The saturation field of the spin-½ Heisenberg cross-coupled ladder with four-spin exchange

Each cell n ∈ ℤ has spins aₙ and bₙ of length ½ (ħ = 1), and

H = H₀ − h Sᶻ_total, with H₀ = Σₙ [aₙ·aₙ₊₁ + bₙ·bₙ₊₁ + aₙ·bₙ + aₙ·bₙ₊₁ + bₙ·aₙ₊₁ + 2 (aₙ·bₙ)(aₙ₊₁·bₙ₊₁)].

Bracket h_sat, the least h at which the polarized state is a ground state.

Upper bounds are rounded up, after adding a tiny safety margin.

The polarized state has ⟨H₀⟩ = 5 × 1/4 + 2 × 1/16 = 1.375 per cell. A magnon (one spin lowered by a step) of momentum k costs an eigenvalue of h + T, where the Hermitian matrix T has

T_aa = −3 + cos k, T_bb = −3 + cos k, T_ab = 1 + cos k.

With u = cos k, det(h + T) = (h − 4)(h + 2u − 2). The largest root in h is the same at every k (a flat band). Below it a magnon lowers the energy, so h_sat ≥ h₁ = 4.

From above, H is the sum of the translates of

K = a₁·a₂ + b₁·b₂ + (1/2) (a₁·b₁ + a₂·b₂) + a₁·b₂ + b₁·a₂ + 2 (a₁·b₁)(a₂·b₂) − h[(1/2) (aᶻ₁ + aᶻ₂ + bᶻ₁ + bᶻ₂)],

whose polarized state lies below all its states with 1, 2, 3 and 4 magnons beyond h ≈ 4.00000, 3.000, 1.333 and 0.000, so h_sat ≤ 4.00001.

So 4 ≤ h_sat ≤ 4.00001, which is within 0.00001 of h₁.

With coupling g on (aₙ·bₙ)(aₙ₊₁·bₙ₊₁), the cluster a₁…b₃ confirms each h₁ as h_sat to 0.00001:

g | h₁ | reached at
0.5 | 4 | k = π
1 | 4 | k = π
3 | 4.5 | every k
4 | 5 | every k
6 | 6 | every k